Rydberg blockade on a 10-site fragment of the face-centred cubic lattice, at detuning Δ = 2

Among 10 atoms, the blockaded pairs are the path 3–4–…–8, 1–2, 1–3, 1–5, 2–4, 2–5, 3–5, 6–8, 6–9, 6–10, 7–9, 8–10, 9–10. No such pair may be doubly excited. In units of half the Rabi frequency, H = −Σ σˣᵢ − Δk on the allowed configurations, where k counts excited atoms and Δ = 2. Bound the lowest energy E₀.

Bounds, including those on Hψ/ψ, ⟨k⟩ and the cliques' levels, are rounded outwards (lower ones down, upper ones up). Widths come from the printed bounds.

Keeping the blockade only inside the cliques {1,3,5}, {2,4}, {6,7,8}, {9,10} enlarges the space, which can only lower the energy. Each clique is then a superatom whose drive grows as √size, with lowest level −(2 + √(4 + 4×3))/2 = −3 and −(2 + √(4 + 4×2))/2 > −2.733, so E₀ ≥ −2×3 − 2×2.733 = −11.466.

Off-diagonal elements are ≤ 0, so E₀ ≥ min Hψ/ψ for any ψ > 0 (Barta). The N(k) configurations with k excitations leave at most F(k) atoms free to be excited. Take ψ = 1.15ᵏ. Then Hψ/ψ (last column) is lowest for an excited set that leaves the most free:
k | N | such a set | its free atoms | F | −k/1.15 − 2k − 1.15F ≥
0 | 1 | {} | {1…10} | 10 | −11.5
1 | 10 | {1} | {4,6…10} | 6 | −9.77
2 | 28 | {1,4} | {6…10} | 5 | −11.49
3 | 20 | {1,4,7} | {10} | 1 | −9.76
4 | 4 | {1,4,7,10} | {} | 0 | −11.48
So this ψ gives E₀ ≥ −11.50. From above, ψ = 2.2ᵏ weights the rows by N×4.84ᵏ ≈ 1, 48.4, 656, 2268, 2195. The unrounded weights give ⟨k⟩ ≥ 3.278, so E₀ ≤ −(2 + 2/2.2)⟨k⟩ ≤ −9.53.

Now let ψ be any function of k. Barta gives E₀ ≥ −10.57 if every ratio r(k) = ψ(k+1)/ψ(k) has F(k)r(k) ≤ 10.57 − 2k − k/r(k−1). Rounding each down:
  r(0) = 10.57/10 → 1.057
  r(1) = (10.57 − 2 − 1/1.057)/6 → 1.27
  r(2) = (10.57 − 4 − 2/1.27)/5 → 0.999
  r(3) = (10.57 − 6 − 3/0.999)/1 → 1.566
and finally 10.57 − 8 − 4/1.566 ≈ 0.016 ≥ 0. This is a tridiagonal eigenproblem with squared off-diagonals (k+1)F(k) = 10, 12, 15, 4. Rayleigh's upper bound replaces F(k) by its mean (k+1)N(k+1)/N(k), giving 10, 2²×28/10 ≈ 11.2, 3²×20/28 ≈ 6.43, 4²×4/20 ≈ 3.20.

Or each excited atom brings its own factor:
atoms | neighbours | factor | true occupation ≈
1, 2, 3, 4, 7, 8, 9, 10 | 1: {2,3,5} | 1.31 | 0.40
5, 6 | 5: {1,2,3,4,6} | 0.28 | 0.01
Of the 63 configurations, none is worse than the first of these three:
  {2,3,6} excited, none free: −6 − 2/1.31 − 1/0.28 ≥ −11.099
  {2,3,8,9} excited, none free: −8 − 4/1.31 ≥ −11.054
  {2,3} excited, {6…10} free: −4 − 2/1.31 − 0.28 − 4×1.31 ≥ −11.047
So E₀ ≥ −11.099, against −11.50 with one factor.

Barta's and Rayleigh's bounds, each optimized separately, with parameters counted after symmetry and widths relative to the 1.913119 that driving provably gains below −8:
  ψ(k), from the two tridiagonal eigenvalues (4 parameters): [−10.5653, −9.6185], 49%
  a factor per excited atom (2 parameters): [−11.0521, −9.8101], 65%
  × a function of k (5 parameters): [−10.3479, −9.8480], 26%
  × a factor per free atom (7 parameters): [−9.91327, −9.91311], 0.0084%
  × second-neighbour pair factors (8 parameters): [−9.913120, −9.913119], <0.001%
  eigenvector (all 63 configurations): [−9.913120, −9.913119]

Eigenvectors also give E₀ ≥ −9.1383 at Δ = 1.75 and −10.7248 at 2.25. By concavity in Δ, the ground state's ⟨k⟩ lies between 4(9.913119 − 9.1383) = 3.099276 and 4(10.7248 − 9.913119) = 3.246724. So a measurement finds one of the 4 maximum independent sets with probability ≥ ⟨k⟩ − 3 ≥ 0.099276 (numerically 0.41).